29 free fermions in an undecomino

· A · · ·
· B C · ·
D E F · ·
G H I J K

A to K are unit squares. Spinless fermions fill the lowest 29 levels λₙ of the continuum −∇² in their union, which has hard walls. Bound each level and the total energy. Is Weyl's two-term formula a bound?

Bounds are rounded outwards (lower ones down, upper ones up). Gaps and percentages come from the printed numbers.

With area 11, the Li–Yau bound on the sum is 2π×29²/11 ≥ 480.3. Cutting the region into rectangles, and freeing each side that isn't entirely wall, lowers every level. A rectangle's levels are π² times the sum of (half-waves/length)² along x and y:

piece | size | hard on | levels/π²
A | 1×1 | left, right, top | 1 + (1/2)² = 5/4; 1 + (3/2)² = 13/4; too high: 2² + (1/2)² = 17/4
BC | 2×1 | left, right | (1/2)² + 0 = 1/4; 1 + 0 = 1; (1/2)² + 1 = 5/4; 1 + 1 = 2; (3/2)² + 0 = 9/4; (3/2)² + 1 = 13/4; too high: 2² + 0 = 4
DEFGHI | 3×2 | left, bottom | (1/6)² + (1/4)² = 13/144; (1/2)² + (1/4)² = 5/16; (1/6)² + (3/4)² = 85/144; (5/6)² + (1/4)² = 109/144; (1/2)² + (3/4)² = 13/16; (5/6)² + (3/4)² = 181/144; (7/6)² + (1/4)² = 205/144; (1/6)² + (5/4)² = 229/144; (1/2)² + (5/4)² = 29/16; (7/6)² + (3/4)² = 277/144; (5/6)² + (5/4)² = 325/144; (3/2)² + (1/4)² = 37/16; (3/2)² + (3/4)² = 45/16; (7/6)² + (5/4)² = 421/144; (1/6)² + (7/4)² = 445/144; (1/2)² + (7/4)² = 53/16; (11/6)² + (1/4)² = 493/144; (5/6)² + (7/4)² = 541/144; too high: (3/2)² + (5/4)² = 61/16
JK | 2×1 | right, bottom, top | (1/4)² + 1 = 17/16; (3/4)² + 1 = 25/16; (5/4)² + 1 = 41/16; too high: (1/4)² + 2² = 65/16

Hard partitions raise every level:

piece | size | levels/π²
A | 1×1 | 1 + 1 = 2; 1 + 2² = 5; 2² + 1 = 5; too high: 2² + 2² = 8
BCEFHI | 2×3 | (1/2)² + (1/3)² = 13/36; (1/2)² + (2/3)² = 25/36; 1 + (1/3)² = 10/9; (1/2)² + 1 = 5/4; 1 + (2/3)² = 13/9; 1 + 1 = 2; (1/2)² + (4/3)² = 73/36; (3/2)² + (1/3)² = 85/36; (3/2)² + (2/3)² = 97/36; 1 + (4/3)² = 25/9; (1/2)² + (5/3)² = 109/36; (3/2)² + 1 = 13/4; 1 + (5/3)² = 34/9; (3/2)² + (4/3)² = 145/36; 2² + (1/3)² = 37/9; (1/2)² + 2² = 17/4; 2² + (2/3)² = 40/9; 1 + 2² = 5; 2² + 1 = 5; too high: (3/2)² + (5/3)² = 181/36
DG | 1×2 | 1 + (1/2)² = 5/4; 1 + 1 = 2; 1 + (3/2)² = 13/4; 2² + (1/2)² = 17/4; 1 + 2² = 5; 2² + 1 = 5; too high: 2² + (3/2)² = 25/4
JK | 2×1 | (1/2)² + 1 = 5/4; 1 + 1 = 2; (3/2)² + 1 = 13/4; (1/2)² + 2² = 17/4; 1 + 2² = 5; 2² + 1 = 5; too high: (3/2)² + 2² = 25/4

Crouzeix–Raviart levels μₙ on triangles of diameter at most h give 1/λₙ ≤ 1/μₙ + (0.1893h)² (Liu). This proves λ₃₄ ≥ 48.4, which lets the Lehmann–Goerisch method turn 33 piecewise polynomial Ritz functions into lower bounds. Level by level, there are four lower bounds and two upper ones:

n | ≥ cut | ≥ enclosing 5×4 box | ≥ Liu | ≥ Lehmann | ≤ Ritz | ≤ partitioned
1 | 0.89 | 1.01 | 2.64 | 2.6567 | 2.6568 | 3.57
2 | 2.46 | 2.19 | 5.43 | 5.4543 | 5.4544 | 6.86
3 | 3.08 | 2.86 | 6.55 | 6.5976 | 6.5977 | 10.97
4 | 5.82 | 4.04 | 9.98 | 10.0563 | 10.0565 | 12.34
5 | 7.47 | 4.16 | 10.68 | 10.7511 | 10.7512 | 12.34
6 | 8.01 | 5.94 | 10.81 | 10.8849 | 10.8850 | 12.34
7 | 9.86 | 6.02 | 12.36 | 12.4302 | 12.4303 | 14.26
8 | 10.48 | 6.93 | 14.09 | 14.1831 | 14.1832 | 19.74
9 | 12.33 | 7.13 | 15.05 | 15.1513 | 15.1515 | 19.74
10 | 12.33 | 8.78 | 16.29 | 16.4015 | 16.4016 | 19.74
11 | 12.40 | 9.10 | 19.32 | 19.5115 | 19.5117 | 19.74
12 | 14.05 | 10.26 | 19.37 | 19.5520 | 19.5521 | 20.02
13 | 15.42 | 10.48 | 19.60 | 19.7392 | 19.7393 | 23.31
14 | 15.69 | 11.44 | 22.70 | 22.9542 | 22.9544 | 26.60
15 | 17.88 | 11.86 | 24.29 | 24.5330 | 24.5332 | 27.42
16 | 18.98 | 12.33 | 25.02 | 25.2821 | 25.2823 | 29.89
17 | 19.73 | 13.42 | 26.39 | 26.7409 | 26.7411 | 32.08
18 | 22.20 | 14.82 | 28.49 | 28.8123 | 28.8127 | 32.08
19 | 22.27 | 15.42 | 29.20 | 29.5789 | 29.5794 | 32.08
20 | 22.82 | 15.81 | 29.96 | 30.3575 | 30.3579 | 37.29
21 | 25.29 | 16.18 | 32.13 | 32.5808 | 32.5814 | 39.76
22 | 27.75 | 16.67 | 34.66 | 35.1498 | 35.1513 | 40.58
23 | 28.85 | 17.00 | 35.57 | 36.0932 | 36.0953 | 41.95
24 | 30.49 | 18.97 | 36.52 | 37.1470 | 37.1487 | 41.95
25 | 32.07 | 19.73 | 38.07 | 38.8048 | 38.8073 | 41.95
26 | 32.07 | 19.76 | 39.59 | 40.3545 | 40.3580 | 43.87
27 | 32.69 | 19.96 | 40.49 | 41.2733 | 41.2780 | 49.35
28 | 33.78 | 21.73 | 41.51 | 42.3000 | 42.3059 | 49.35
29 | 37.07 | 21.81 | 42.68 | 43.4492 | 43.4593 | 49.35

Below, bracketing sums the cut and partitioned columns, and the finer Liu row and the last row sum theirs. The other rows are separate runs. Rows with a polynomial degree use Lehmann–Goerisch and Ritz, on meshes that are plain or graded towards the re-entrant corners. Liu's totals are compared with the last upper bound.

method | size | total ≥ | total ≤ | gap/upper | time
bracketing | 4 and 4 pieces | 534 | 811 | 34% | –
Liu, h = 0.35 | 492 edges | 579.3 | – | 17% | 80 ms
Liu, h = 0.088 | 8304 edges | 689.4 | – | 1.3% | 1.3 s
degree 2 | 141 functions | no bound, as Ritz value 33 is 53.14 | 744.4 | – | 10 ms
degree 3 | 343 functions | 660 | 704 | 6.3% | 40 ms
degree 3, graded | 649 functions | 674 | 703 | 4.1% | 70 ms
degree 5, graded | 2751 functions | 698.781 | 698.818 | 0.0053% | 0.3 s

With perimeter 18, Weyl's (11λ − 18√λ)/(4π) = n − 1/2 gives 3.73, 5.58, 7.27, 8.87, 10.4, 11.9, 13.4, 14.9, 16.3, 17.7, 19.2, 20.6, 21.9, 23.3, 24.7, 26.1, 27.4, 28.8, 30.1, 31.5, 32.8, 34.1, 35.4, 36.8, 38.1, 39.4, 40.7, 42.0, 43.3. It is over 0.6% too high for n = 1, 2, 3, 6, 7, 8, 9, 10, 12, 13, 14, 15, 16, 17, 19, 20 and 21 and over 0.6% too low for n = 4, 5, 11, 22, 23, 24, 25, 26, 27 and 28, so it bounds the levels from neither side. Its total is 706.